A particle in a convex pentagon

The vertices are A(0, 0), B(4, 0), C(6, 3), D(3, 2) and E(1, 1). Bound the lowest eigenvalue λ of the continuum −∇² with hard walls.

Bounds are rounded outwards (lower ones down, upper ones up), and mean energies are rounded up. Gaps and errors come from the printed bounds.

Each side has a linear function d that vanishes on it, and a point's distance from it is d/|∇d|.

side | function | length | value at (3, 1) | length/distance
AB | d₁ = y | 4 | 1 | 4
BC | d₂ = 2y + 12 − 3x | √13 | 5 | 13/5
CD | d₃ = x + 3 − 3y | √10 | 3 | 10/3
DE | d₄ = x + 1 − 2y | √5 | 2 | 5/2
EA | d₅ = x − y | √2 | 2 | 1

The area is S = 8, the perimeter P = 14.418, and the last column adds up to Q = 13.433. As 7d₁ + d₂ + 3d₃ = 21, the inradius is R ≤ 21/(7 + √13 + 3√10) ≤ 1.046. With j = 2.4048255… the first zero of J₀, the classical inequalities for convex regions give:

name | inequality | bound
Hersch | λ ≥ (π/2R)² | 2.255
Makai | λ ≥ (πP/4S)² | 2.003
Faber–Krahn | λ ≥ πj²/S | 2.271
Pólya–Szegő | λ ≤ j²Q/2S | 4.856
Pólya | λ ≤ (πP/2S)² | 8.015

Next, |∇ψ|² = (∂yψ)² + (∂xψ)². The longest chords in these directions are (7/3)×(0, 1) (between B and (4, 7/3)) and 4×(1, 0) (between B and A). On a chord t×v, the squared derivative along v costs at least π²/t², so λ ≥ π²(9/49 + 1/16) ≥ 2.429.

Barta's bound is the infimum of −∇²φ/φ for a positive φ. With φ = d₁^0.6 d₂^0.6 d₃^0.4 d₄^0.6 d₅^0.3 that ratio is

0.24/d₁² + 3.12/d₂² + 2.4/d₃² + 1.2/d₄² + 0.42/d₅² − 1.44/(d₁d₂) + 1.44/(d₁d₃) + 1.44/(d₁d₄) + 0.36/(d₁d₅) + 4.32/(d₂d₃) + 5.04/(d₂d₄) + 1.8/(d₂d₅) − 3.36/(d₃d₄) − 0.96/(d₃d₅) − 1.08/(d₄d₅).

Exact Bernstein coefficients on 18 triangles show it to be at least 2.06. At (3.3, 1.1), where d = (1.1, 4.3, 3, 2.1, 2.2), it is 2.067. This bound is below Faber–Krahn's.

Crouzeix–Raviart elements prove λ₂ ≥ 6.07, so Temple's bound is mean − variance/(6.07 − mean). The trial states are d₁d₂d₃d₄d₅ times a polynomial. The mean energy and variance below belong to the polynomial that is best for Temple, and Rayleigh's upper bound has its own.

degree | terms | mean | variance | Temple | Rayleigh | gap/Rayleigh | time
0 | 1 | 4.888 | 24.4 | no bound | 4.888 | – | 6 ms
1 | 3 | 4.486 | 19.2 | no bound | 4.478 | – | 8 ms
2 | 6 | 4.015 | 8.97 | no bound | 3.845 | – | 10 ms
4 | 15 | 3.957 | 7.129 | 0.583 | 3.660 | 84% | 20 ms
6 | 28 | 3.937 | 6.39 | 0.941 | 3.610 | 74% | 30 ms
8 | 45 | 3.883 | 5.68 | 1.285 | 3.593 | 64% | 30 ms

Lehmann–Goerisch with 726 quintic finite-element functions gives 3.577038 ≤ λ ≤ 3.577042. Measured from the latter, Temple's error at degree 8 is about 140 times Rayleigh's. At D, with 171.9°, ψ grows as r^1.05, but these polynomials as r².